A particle in a convex heptagon

The vertices are A(1, 0), B(4, 0), C(8, 1), D(3, 4), E(1, 3), F(0, 2) and G(0, 1). Bound the lowest eigenvalue λ of the continuum −∇² with hard walls.

Bounds are rounded outwards (lower ones down, upper ones up), and mean energies are rounded up. Gaps and errors come from the printed bounds.

Each side has a linear function d that vanishes on it, and a point's distance from it is d/|∇d|.

side | function | length | value at (3, 2) | length/distance
AB | d₁ = y | 3 | 2 | 3/2
BC | d₂ = 4y + 4 − x | √17 | 9 | 17/9
CD | d₃ = 29 − 3x − 5y | √34 | 10 | 17/5
DE | d₄ = x + 5 − 2y | √5 | 4 | 5/4
EF | d₅ = x + 2 − y | √2 | 3 | 2/3
FG | d₆ = x | 1 | 3 | 1/3
GA | d₇ = x + y − 1 | √2 | 4 | 1/2

The area is S = 19.5, the perimeter P = 19.019, and the last column adds up to Q = 9.5389. As 11d₁ + d₃ + 3d₄ = 44, the inradius is R ≤ 44/(11 + √34 + 3√5) ≤ 1.870. With j = 2.4048255… the first zero of J₀, the classical inequalities for convex regions give:

name | inequality | bound
Hersch | λ ≥ (π/2R)² | 0.7055
Makai | λ ≥ (πP/4S)² | 0.5867
Faber–Krahn | λ ≥ πj²/S | 0.9317
Pólya–Szegő | λ ≤ j²Q/2S | 1.415
Pólya | λ ≤ (πP/2S)² | 2.348

Next, |∇ψ|² = (1/13)(2∂xψ − 3∂yψ)² + (1/13)(3∂xψ + 2∂yψ)². The longest chords in these directions are (17/14)×(2, −3) (between D and (38/7, 5/14)) and (26/19)×(3, 2) (between A and (97/19, 52/19)). On a chord t×v, the squared derivative along v costs at least π²/t², so λ ≥ π²(196/3757 + 361/8788) ≥ 0.9203.

Barta's bound is the infimum of −∇²φ/φ for a positive φ. With φ = d₁^0.4 d₂^0.6 d₃ d₅^0.9 d₇^0.7 that ratio is

0.24/d₁² + 4.08/d₂² + 0.18/d₅² + 0.42/d₇² − 1.92/(d₁d₂) + 4/(d₁d₃) + 0.72/(d₁d₅) − 0.56/(d₁d₇) + 20.4/(d₂d₃) + 5.4/(d₂d₅) − 2.52/(d₂d₇) − 3.6/(d₃d₅) + 11.2/(d₃d₇).

Exact Bernstein coefficients on 20 triangles show it to be at least 0.792. At (2.5, 1.9), where d = (1.9, 9.1, 12, 3.7, 2.6, 2.5, 3.4), it is 0.7949. This bound is below Faber–Krahn's.

Crouzeix–Raviart elements prove λ₂ ≥ 2.21, so Temple's bound is mean − variance/(2.21 − mean). The trial states are d₁d₂d₃d₄d₅d₆d₇ times a polynomial. The mean energy and variance below belong to the polynomial that is best for Temple, and Rayleigh's upper bound has its own.

degree | terms | mean | variance | Temple | Rayleigh | gap/Rayleigh | time
0 | 1 | 2.313 | 7.55 | no bound | 2.313 | – | 9 ms
1 | 3 | 1.514 | 1.42 | no bound | 1.455 | – | 10 ms
2 | 6 | 1.341 | 1.084 | 0.093 | 1.289 | 93% | 10 ms
4 | 15 | 1.303 | 0.927 | 0.280 | 1.206 | 77% | 30 ms
6 | 28 | 1.276 | 0.742 | 0.481 | 1.182 | 59% | 40 ms
8 | 45 | 1.261 | 0.609 | 0.619 | 1.1725 | 47% | 70 ms

Lehmann–Goerisch with 956 quintic finite-element functions gives 1.165707 ≤ λ ≤ 1.165709. Measured from the latter, Temple's error at degree 8 is about 81 times Rayleigh's. At B, with 166.0°, ψ grows as r^1.08, but these polynomials as r².